Delsarte–Yudin bounds for 43 particles on the sphere S² with the long-range repulsion −r

N = 43 classical particles lie on the unit sphere in ℝ³, and r is the chord between two. The energy E sums −r over all 903 pairs, and E₀ is its minimum.

Bounds are rounded outwards (lower ones down, upper ones up). Gaps come from the printed bounds, and shares of the gap are rounded so that they add up.

With t = x·y = 1 − r²/2, a pair has f(t) = −(2 − 2t)^(1/2). The zonal polynomials of S² are P₁ = t, P₂ = (3t² − 1)/2, P₃ = (5t³ − 3t)/2, P₄ = (35t⁴ − 30t² + 3)/8, P₅ = (63t⁵ − 70t³ + 15t)/8, P₆ = (231t⁶ − 315t⁴ + 105t² − 5)/16, … By the addition theorem, each structure factor S_k = 1 + (2/43) Σ_pairs P_k(t) is a sum of squares. For h = Σ c_k P_k,
E = 924.5 c₀ − 21.5 h(1) + Σ_pairs (f − h) + 21.5 Σ_(k≥1) c_k S_k,
so E₀ ≥ 924.5 c₀ − 21.5 h(1) if h ≤ f and c₁, c₂, … ≥ 0.

Where should h touch f? The uniform moments are ⟨t^j⟩ = 0, 1/3, 0, 1/5, 0, 1/7, 0, 1/9, 0, … If S₁ to S_m vanished, a particle's 42 partners would have Σ t^j = 43⟨t^j⟩ − 1 = −1, 40/3, −1, 38/5, −1, 36/7, −1, 34/9, −1, … up to j = m. Rule m, the Gauss or Radau quadrature for these sums, puts w partners at each root t of a polynomial. As f's derivatives are nonnegative, its Hermite interpolant there is an h ≤ f. Each has c_k ≥ 0, and proves E₀ ≥ 21.5 Σ w f. The last column is the rule's own 1 + Σ w P_(m+1)(t), which no real configuration can make negative. The table skips some m, and its entries are calculated from the unrounded t and w.
m | polynomial | t (w) | f(t) | lower bound | S_(m+1)
1 | 42t + 1 | −0.024 (42) | −1.431 | −1292.2 | −20
2 | (t + 1)(123t − 37) | −1 (10.48), 0.301 (31.52) | −2.000, −1.183 | −1252.1 | −22
3 | 117t² + 6t − 37 | −0.589 (20.93), 0.537 (21.07) | −1.782, −0.9620 | −1237.91 | −15
4 | (t + 1)(185t² − 62t − 37) | −1 (4.64), −0.310 (21.42), 0.645 (15.94) | −2.000, −1.619, −0.8424 | −1233.73 | −15
5 | 170t³ + 15t² − 96t − 3 | −0.782 (11.57), −0.031 (18.54), 0.725 (11.9) | −1.888, −1.436, −0.7421 | −1231.61 | −11
7 | 945t⁴ + 140t³ − 750t² − 60t + 69 | −0.867 (7.16), −0.368 (13.45), 0.286 (13.55), 0.800 (7.84) | −1.932, −1.654, −1.195, −0.6320 | −1230.326 | −8.4
9 | 1134t⁵ + 315t⁴ − 1120t³ − 210t² + 210t + 15 | −0.913 (4.72), −0.572 (9.57), −0.068 (11.51), 0.446 (10.08), 0.830 (6.12) | −1.956, −1.773, −1.462, −1.053, −0.5838 | −1230.0594 | −4.4
10 | (t + 1)(3003t⁵ − 105t⁴ − 2730t³ + 70t² + 455t − 5) | −1 (1.05), −0.827 (6.06), −0.460 (9.38), 0.011 (10.49), 0.478 (9.19), 0.834 (5.84) | −2.000, −1.912, −1.709, −1.406, −1.022, −0.5765 | −1230.0361 | −0.91
11 | 1617t⁶ + 1386t⁵ − 1575t⁴ − 1260t³ + 315t² + 210t − 5 | −0.970 (1.89), −0.790 (5.9), −0.435 (9.09), 0.023 (10.25), 0.481 (9.07), 0.834 (5.81) | −1.985, −1.892, −1.694, −1.398, −1.019, −0.5759 | −1230.0345 | 9.0
At m = 12, the rule has a root outside (−1, 1). Rule 11 has S₁₃ = 5.3, S₁₄ = −5.8, S₁₅ = 1.2, S₁₆ = −0.36, S₁₇ = 0.59.

For an explicit h of degree 5, round the nodes to −0.8, −0.8, 0, 0, 0.7, 0.7 (doubled where h is tangent). Calculated unrounded and shown to 5 decimals, f's divided differences are
order 0: −1.89737, −1.89737, −1.41421, −1.41421, −0.7746, −0.7746
order 1: 0.52705, 0.60394, 0.70711, 0.91374, 1.29099
order 2: 0.09612, 0.12896, 0.29519, 0.53894
order 3: 0.04105, 0.11082, 0.34821
order 4: 0.04652, 0.15826
order 5: 0.0745
h = −1.89737 + 0.52705(t + 0.8) + 0.09612(t + 0.8)² + 0.04105(t + 0.8)²t + 0.04652(t + 0.8)²t² + 0.0745(t + 0.8)²t²(t − 0.7)
= −1.41421 + 0.70711t + 0.15819t² + 0.07971t³ + 0.11356t⁴ + 0.0745t⁵
= −1.33877 + 0.78686 P₁ + 0.17035 P₂ + 0.065 P₃ + 0.02596 P₄ + 0.00946 P₅.
Here f − h = (t + 0.8)²t²(t − 0.7)² f⁽⁶⁾(ξ)/720 ≥ 0, h(1) = −0.28114 and E₀ ≥ −1231.7.

Rule 11 violates S₁₄ ≥ 0. Linear programs go further, with h ≤ f proved in interval arithmetic.
degree | k > 11 held at S_k ≈ 0 | nearest shells t (w) with w ≥ 0.01, uncertified | lower bound | next S_k ≤ −0.002 (k ≤ 32) | seconds
14 | 14 | 0.033 (9.89), 0.483 (9), 0.834 (5.8) | −1230.0341 | S₁₅ = −4.1 | 0.07
15 | 14, 15 | 0.079 (7.04), 0.486 (8.82), 0.834 (5.79) | −1230.0335 | S₁₆ = −2.9 | 0.08
16 | 14, 15, 16 | 0.23 (2.75), 0.495 (8.23), 0.835 (5.76) | −1230.0321 | S₁₇ = −1.9 | 0.08
17 | 13, 14, 15, 16, 17 | 0.328 (2.91), 0.507 (7.24), 0.835 (5.73) | −1230.0313 | S₁₈ = −1.4 | 0.08
32 | 13, 14, 15, 16, 17, 18, 19, 23, 27, 28, 29, 30 | 0.413 (4.86), 0.533 (4.71), 0.836 (5.7) | −1230.0303 | – | 0.1

The best of 1000 numerical descents has, numerically, the point group Cs, 26 kinds of site and the Delaunay coordinations 5 (×12), 6 (×31), with t from −1 to 0.860. Its verified energy gives −1230.0303 ≤ E₀ ≤ −1230.0106. Random positions average −1204.00, so the correlation energy (the amount that the upper bound saves) is 26.01. Relative to the correlation energy, the gap is 239% at degree 1, 85% at 2, 30% at 3, 14% at 4, 6.1% at 5, 1.2% at 7, 0.19% at 9, 0.098% at 10, 0.092% at 11, 0.090% at 14, 0.088% at 15, 0.083% at 16, 0.080% at 17 and 0.076% at 32.

Of the remaining gap of 0.0197, Σ (f − h) supplies 36.4% (all shares are uncertified, and from unrounded values). Here the trial's pairs are assigned to the relaxed optimum's nearest shell in t, for the first 7 of 12:
r | partners, relaxed | partners, trial | share of gap
0.573 | 5.70 | 5.81 | 34.1%
0.966 | 4.71 | 4.7 | 1.5%
1.083 | 4.86 | 5.02 | 0.2%
1.316 | 0.83 | 1.16 | under 0.1%
1.398 | 6.80 | 6.23 | under 0.1%
1.490 | 3.08 | 3.12 | under 0.1%
1.659 | 1.66 | 1.81 | under 0.1%
The S_k supply 63.6%, with 9.4% from those that the next table leaves out. Forbidding P_k at degree 32 adds the last column to the relative gap. A 0 means zero within the solvers' tolerance.
k | c_k | relaxed S_k | trial S_k | share of gap | loss
1 | 0.796 | 0 | 0 | 0% | 1600%
2 | 0.183 | 0 | 1.7×10⁻⁶ | under 0.1% | 198%
6 | 0.0123 | 0 | 0.011 | 15.6% | 4.8%
7 | 0.00640 | 0 | 0.012 | 8.7% | 2.2%
9 | 0.00116 | 0 | 0.028 | 3.6% | 0.36%
10 | 0.000298 | 0 | 0.22 | 7.1% | 0.066%
11 | 0 | 0.53 | 1.6 | 0% | 0
12 | 0 | 9.7 | 7.3 | 0% | 0
13 | 8.72×10⁻⁵ | 0 | 0.45 | 4.3% | 0.0016%
14 | 0.000168 | 0 | 0.22 | 4.1% | 0.0088%
15 | 0.000186 | 0 | 0.53 | 10.8% | 0.0065%

No slack term can exceed the gap, so a ground state has every r ≥ 0.29 (by interval bounds on the last f − h; the trial's least is 0.529) and S₁ ≤ 0.0197/(21.5c₁) ≤ 0.0012, or |Σx| ≤ 0.23.